Local energies of the spin-(1, ½) XY comb

Each cell n ∈ ℤ has spins aₙ and bₙ of lengths 1 and ½ (ħ = 1), and

H = Σₙ [aˣₙaˣₙ₊₁ + 0.5 aʸₙaʸₙ₊₁ − 0.5 aˣₙbˣₙ − 0.25 aʸₙbʸₙ].

Bound the ground-state energy per cell, e, by Barta's inequality with Jastrow functions.

Bounds are rounded outwards (lower ones down, upper ones and ⟨H⟩ up), but a fraction's decimal after ≈ is rounded to the nearest. Gaps come from the printed bounds.

Turning a₁, b₁, a₃, b₃, … by π about z leaves no positive off-diagonal element. The ground state is then nonnegative, so for any ψ > 0, e is an average of the local energy Hψ/ψ per cell over configurations, and at least its minimum. For spins of length s and z component m, put ψ = φ Π √binomial(2s, s + m). A step from m to m ± 1 then contributes s ∓ m in place of a square root. A pattern lists the sites in the order a₁, b₁, a₂, … and repeats. In patterns, +, 0 and − are m = 1, 0 and −1.

For φ = 1 the local energy is −0.625 on +↑, −0.875 on +↓, −1.25 on 0↑, −0.75 on +↑+↓, −1.75 on +↑−↑, −1.625 on +↑−↓ and −1.875 on +↓−↑, and a search of all patterns finds nothing lower than −1.875.

For φ = Πₙ u^((aᶻₙ)²), lowering aᶻₙ and lowering aᶻₙ₊₁ multiplies φ by u^(−2aᶻₙ − 2aᶻₙ₊₁ + 2); lowering aᶻₙ and raising aᶻₙ₊₁, by u^(−2aᶻₙ + 2aᶻₙ₊₁ + 2); lowering aᶻₙ and lowering bᶻₙ, by u^(−2aᶻₙ + 1); lowering aᶻₙ and raising bᶻₙ, by u^(−2aᶻₙ + 1) (with the values before the move).

pattern | local energy | at u = 9/8
+↑ | −0.5u⁻² − 0.125u⁻¹ | −0.5062
+↓ | −0.5u⁻² − 0.375u⁻¹ | −0.7284
0↑ | −0.25u − u² | −1.5469
+↑+↓ | −0.5u⁻² − 0.25u⁻¹ | −0.6173
+↑−↑ | −1.5u⁻² − 0.25u⁻¹ | −1.4074
+↓−↑ | −1.5u⁻² − 0.375u⁻¹ | −1.5185

Each piece of the local energy depends on at most three consecutive spins, so a configuration is a path through overlapping words, and the lowest is a cycle. The table shows a few, including the lowest from a search of them all, the pattern 0↑, so e ≥ −99/64 ≈ −1.5469.

For φ = Πₙ u^(2 aᶻₙbᶻₙ) v^(aᶻₙaᶻₙ₊₁), lowering aᶻₙ and lowering aᶻₙ₊₁ multiplies φ by u^(−2bᶻₙ − 2bᶻₙ₊₁) v^(−aᶻₙ₋₁ − aᶻₙ − aᶻₙ₊₁ − aᶻₙ₊₂ + 1); lowering aᶻₙ and raising aᶻₙ₊₁, by u^(−2bᶻₙ + 2bᶻₙ₊₁) v^(−aᶻₙ₋₁ + aᶻₙ − aᶻₙ₊₁ + aᶻₙ₊₂ − 1); lowering aᶻₙ and lowering bᶻₙ, by u^(−2aᶻₙ + 1) v^(−aᶻₙ₋₁ − aᶻₙ₊₁); lowering aᶻₙ and raising bᶻₙ, by u^(2aᶻₙ − 1) v^(−aᶻₙ₋₁ − aᶻₙ₊₁).

pattern | local energy | at u = 22/23, v = 19/21
+↑ | −0.5u⁻²v⁻³ − 0.125u⁻¹v⁻² | −0.8975
+↓ | −0.375uv⁻² − 0.5u²v⁻³ | −1.0559
0↑ | −0.125(u⁻²v + u²v) − 0.1875u⁻¹ − 0.75v⁻¹ − 0.0625u | −1.3118
+↑+↓ | −0.0625u⁻¹v⁻² − 0.5v⁻³ − 0.1875uv⁻² | −0.9740
+↑−↓ | −1.5u⁻²v³ − 0.125u⁻¹v² | −1.3212
0↑0↓ | −0.375(u⁻²v⁻¹ + u²v⁻¹) − 0.1875u⁻¹ − 0.25v − 0.0625u | −1.3142
+↑−↓0↑ | −0.25 − 0.25u⁻² − 0.5u⁻²v − (1/12)(u⁻²v² + u⁻¹v + v²) − 0.0625u⁻¹ − (1/48)u | −1.3246
+↑−↓0↑+↓−↑0↓ | −0.25(u⁻² + u⁻²v + u² + u²v) − 0.0625u⁻¹ − (1/24)u⁻¹v − (1/6)v² − (1/48)u − 0.125uv | −1.32544

With words of seven spins, the search finds no cycle below the pattern +↑−↓0↑+↓−↑0↓, so e ≥ −1.3255.

A matrix-product state of bond dimension 32 gives e ≤ −1.2723. Each row below optimizes one factor for every product of z components of its type and of even degree. Distances count places in the order above. The factors printed above were simplified, so a row of the same type can do better. A gap is the distance to −1.2723 as a fraction of |e| ≈ 1.2723.

products | factors | e ≥ | gap | some lowest patterns | ⟨H⟩ in ψ | time
one site | 1 | −1.533 | 20% | 0↑, +↓−↑ | −1.235 | 0.01 s
pairs, distance ≤ 1 | 3 | −1.477 | 16% | 0↑, +↑−↑, +↓−↑ | −1.241 | 0.02 s
pairs, distance ≤ 2 | 5 | −1.321 | 3.8% | 0↑0↓, +↑−↓0↑, +↑−↓0↓ | −1.2691 | 0.05 s
pairs, distance ≤ 3 | 7 | −1.319 | 3.7% | 0↑0↓, +↓−↑0↓, +↑0↓−↓0↑ | −1.2701 | 0.08 s
pairs, distance ≤ 4 | 9 | −1.295 | 1.8% | +↓−↑, +↑−↓+↓−↑, 0↑0↑0↓0↓ | −1.27205 | 0.5 s
degree ≤ 4, distance ≤ 2 | 9 | −1.320 | 3.7% | 0↑0↓, +↑−↓0↓, +↓−↓0↑ | −1.2696 | 0.09 s
degree ≤ 4, distance ≤ 3 | 19 | −1.317 | 3.5% | 0↑, 0↓, 0↑0↓ | −1.2700 | 0.3 s

So local energies and that state give −1.295 ≤ e ≤ −1.2723. The lower bound comes from the optimized factors of the row “pairs, distance ≤ 4”, by a separate certificate that is not printed. For comparison, locally translation-invariant density matrices on six spins give e ≥ −1.2755 (0.2 s), a gap of 0.0032, which is 7.1 times narrower than the 0.0227 of local energies. Altogether, with those density matrices, −1.2755 ≤ e ≤ −1.2723.